Stark shift of trifluoronitromethane at 20 kV/cm

Treat trifluoronitromethane (SMILES O=[N+]([O-])C(F)(F)F) as a rigid rotor with principal axes a, b and c, ignoring nuclear spin. Its calculated dipole (B3LYP/def2-SVPD) is 1.51 D along the a axis and 0.12 D along the b axis. With no angular momentum about the field, a state is a function of the field's direction n = (x, y, z) in the frame (a, b, c). In GHz, with its rounded rotational constants, a coupling of 0.5034 per D·kV/cm and L = −i n×∇ on the unit sphere,

H = 3.98 L_x² + 2.66 L_y² + 2.22 L_z² − 15.2x − 1.2y.

Bound its lowest eigenvalue E, and how well 20 kV/cm orients the dipole. All claims are about this model, not about experiment.

Bounds, including derived ones and any figure marked "at least", are rounded outwards (lower ones down, upper ones up), and the field term's minimum is rounded down. Gaps and percentages come from the printed bounds.

The field term alone gives E ≥ −15.2473. To use the kinetic energy, take Barta's bound E ≥ min Hψ/ψ with ψ = exp(k·n). The linear part of this local energy is (4.88k_x − 15.2)x + (6.2k_y − 1.2)y, when k_z = 0, and the rest is −3.98(n×k)_x² − 2.66(n×k)_y² − 2.22(n×k)_z². Cancelling the linear part, with k ≈ (3.11, 0.194, 0), proves E ≥ −26.0, worse than before. The better choice k = (1.44, 0.1, 0) has

Hψ/ψ ≈ −8.1728x − 0.58y − 0.0222x² + 0.6394xy − 4.6034y² − 5.5556z².

Add 5.556(x² + y² + z² − 1), which is zero, and complete the squares:

5.534(x + 0.05777y − 0.7384)² + 0.9341(y − 0.05774)² + 0.000424z² − 8.5767.

Done in exact fractions, this gives E ≥ −8.577.

From above, k = (1.73, 0.1, 0) has |⟨n⟩| = coth 2|k| − 1/(2|k|) = 0.713419, with |k| = 1.73289, and energy (0.713419/1.73289)(2.44·1.73² + 3.1·0.1² − 15.2·1.73 − 1.2·0.1). Hence E ≤ −7.856.

For a convergent ladder, keep the spherical harmonics up to J, and within the rest replace the field term by its minimum, about −15.2473. That lowers H and leaves only shell J + 1 coupled; higher shells lie above 2.22(J + 2)(J + 3) − 15.2473. At J = 0 the coupled levels solve E = −15.2²/[3(−10.37 − E)] − 1.2²/[3(−9.05 − E)], the rest of shell 1 lies at −8.61, and the bound is the least of all these.

J | lower | Ritz (upper) | gap/|E| | time
0 | −16 | 0 | 203% | 5 ms
1 | −9.8 | −6.6 | 41% | 4 ms
2 | −7.97 | −7.80 | 2.2% | 9 ms
3 | −7.8974 | −7.8934 | 0.051% | 5 ms
4 | −7.896312 | −7.896265 | 0.00060% | 8 ms
5 | −7.8963032 | −7.8963028 | 5.1×10⁻⁶% | 8 ms

So the exponentials miss E by 8.6% from below and 0.51% from above, and the ladder passes them at J = 2 and J = 3. Second-order perturbation theory, −(15.2²/4.88 + 1.2²/6.2)/3 = −15.86, is too low by at least 7.9. Harmonic libration about the field, with quanta 8.228 and 9.020, gives half their sum less 15.2473, or −6.623, too high by at least 1.2. Taken alone, the dipole along a gives [−7.8669, −7.8668] and the dipole along b gives [−0.076733, −0.076732]; their sum is too low by at least 0.047.

E is concave in the field, and its slope against the relative field is −√(15.2² + 1.2²)⟨cos⟩, for the angle between dipole and field. At 19.8 and 20.2 kV/cm it is at least −7.7875 and −8.00534, against at most −7.8963 midway. So (−7.7875 + 7.8963)/0.01 ≤ √(15.2² + 1.2²)⟨cos⟩ ≤ (−7.8963 + 8.00534)/0.01, and for trifluoronitromethane ⟨cos⟩ lies in [0.7135, 0.7152]. The last Ritz state has ⟨n⟩ = (0.713, 0.049, 0), uncertified, for a dipole along (0.997, 0.079, 0). The next eigenvalue of this H, 4.88 above E without a field, lies in [2.103342, 2.103347] by the last row's matrices, which is 9.99964 to 9.99966 above it.

Gaps and ratios use the printed bounds unless stated. Intermediate decimals and uncertified values are each rounded from full precision. The comparisons with E use the table's best bounds, which are tighter than the worked exponentials'.